The dipole moment μ_z of phthalazine from density matrices under an energy cap

Phthalazine, C₈H₆N₂, has the SMILES c1ccc2cnncc2c1, whose order numbers its heavy atoms. It is held planar, with these (y, z) in Å and their images under y → −y: C1 (−0.71, 2.02), C3 (1.41, 0.83), C4 (0.71, −0.40), C5 (1.33, −1.68), N6 (0.68, −2.82). Hydrogens lie on the outer bisectors, with C–H = 1.09 Å. Ĥ is the Coulomb Hamiltonian of 8 of its 10 valence π electrons (60 electrons in all are frozen) in 8 orbitals: π₂² π₃² π₄² π₅² of Hartree–Fock (RHF) in 6-31G, and the lowest 4 of the 5 virtual π combinations closest to the STO-3G space. Its rounded integrals define a finite-basis problem, not the continuum one. Energies are in mEh, with totals counted from E(RHF) = −415.124 Eh. The Fock levels are π₂ −507 (16% each on C1 and C2), π₃ −427 (20% each on C5 and C8), π₄ −368 (21% each on C4 and C9), π₅ −334 (22% each on C10 and C3), π₆ 132 (19% each on C5 and C8), π₇ 155 (20% each on C4 and C9), π₈ 259 (17% each on C10 and C3) and π₉ 322 (19% each on C1 and C2). Percentages are uncertified weights of orbitals on atoms and, below, of vectors in excitations i → a of the RHF determinant (only the largest are listed).

ψ is the lowest of 900 ¹A₁ states (in C₂v), and A is the dipole moment μ_z, Σqz over all charges q, about the centre of nuclear charge (in D). Operators are projected on these states. Enclose ⟨A⟩ in ψ by semidefinite programs over the 580 elements of the one- and two-electron density matrices, given the electron number N, the spin S and an upper bound U on the energy. Bounds are rounded outwards. Widths are taken from the printed bounds; other table entries, intermediate steps and diagnostics use unrounded values.

The one-electron matrix of A has the rounded eigenvalues −11, −10, −5, −3.8, 2.8, 4.7, 9, 10.8, and the frozen electrons add 11.7. Filling the unrounded ones from either end with 4 pairs gives A₋ = −48 ≤ A ≤ A₊ = 67. Shell by shell, RHF gives 11.730 (frozen electrons) − 2×1.461 (π₂) + 2×2.496 (π₃) − 2×2.647 (π₄) − 2×1.188 (π₅) ≈ 6.13. Every state has ⟨O†O⟩ ≥ 0 for O ~ aa (D), a†a† (Q) and a†a (G), and ⟨O†O + OO†⟩ ≥ 0 for aaa (T1) and a†aa (T2). For O ~ a†a that keep its spin and spatial symmetry, the eigenstate ψ also obeys 12 Brillouin equations ⟨[Ĥ, O]⟩ = 0 (B) and, being the lowest, stability, ⟨[O†, [Ĥ, O]]⟩ ≥ 0 (St). So ⟨A⟩ lies between the extremes of A over all density matrices that pass these tests and have ⟨Ĥ⟩ ≤ U; no gap is needed. With U = −80.80, from full CI, verified dual solutions give these intervals, whose widths are in units of 0.0444, the distance from RHF's 6.1308 to the uncertified true 6.0864:
conditions | largest block | seconds | energy ≥ | ⟨A⟩ | width
D and occupations ≤ 2 | 20 | 0.35 | −1842 | [−39, 51] | 2000
DQ | 20 | 0.44 | −636 | [−6, 22] | 630
DQG | 32 | 0.84 | −98 | [2.8, 9.9] | 160
DQG + B | 32 | 0.73 | −98 | [5.0, 7.8] | 63
DQG + T1 + T2 | 256 | 28 | −81.55 | [5.3, 6.9] | 36
DQG + T1 + T2 + B | 256 | 28 | −81.55 | [5.92, 6.28] | 8.1

B removes 61% of the DQG width. It cannot raise the energy bound, since the relaxed set is closed under orbital rotations. T1 and T2 take the distance from that bound to U from 17.2 to 0.75, for which a square-root law predicts a width of 7.1×√(0.75/17.2) ≈ 1.5; it is 1.6. Keeping occupations between 0 and 2, DQG + B gives [4.3, 8.6] without D, [4.5, 8.5] without Q and [−3, 20] without G.

On states of this N and S, with the squares O†O sorted by O's spin, the DQG certificates read, with rounded multipliers, A − 2.8 ⪰ 0.102(U − Ĥ) + squares, whose mean in ψ includes 51% from singlet G, 18% from triplet G and 13% from singlet Q; and 9.9 − A ⪰ 0.107(U − Ĥ) + squares, whose mean in ψ includes 50% from singlet G, 22% from triplet G and 14% from singlet D. DQG's extreme one-electron density matrices (uncertified) differ most in:
element | of A | at the minimum | in ψ | at the maximum
π₅–π₇ | 4.8 | −0.164 | −0.015 | 0.164
π₄–π₆ | 4.7 | −0.146 | 0.007 | 0.175
π₃–π₉ | 1.2 | −0.020 | −0.004 | 0.009
π₂–π₈ | 1.1 | −0.018 | 2×10⁻⁵ | 0.008
The minimum has |⟨[Ĥ, O]⟩| = 170 for the rotation of π₅ into π₇, and a violated doublet T2 condition, led by a†(π₅) a(π₆) a(π₃). The maximum has |⟨[Ĥ, O]⟩| = 170 for the rotation of π₅ into π₇, and a violated doublet T2 condition, led by a†(π₆) a(π₉) a(π₅).

Looser caps give these intervals, beside the extremes over genuine states under the same cap:
cap U | all ¹A₁ states (uncertified) | DQG | DQG + B | DQG + B + St
none | – | [−48, 67] | [−47, 65] | [−18, 35]
0 (RHF) | [−1, 14] | [−3, 16] | [2.5, 10.9] | [2.5, 10.9]
−74.7 (CISD) | [4.0, 8.2] | [2.2, 10.5] | [4.7, 8.1] | [4.7, 8.1]
−80.80 (full CI) | [6.00, 6.17] | [2.8, 9.9] | [5.0, 7.8] | [5.0, 7.8]

Under the RHF and CISD caps, DQG + B gives a narrower interval than perfect knowledge of which density matrices belong to states would. With no cap, B and St leave 46% of DQG's interval, and B alone 97%. Every interval contains the RHF value, 6.131, so the direction of the correlation shift is not decided. ⟨A⟩ is positive, as DQG is the first to prove.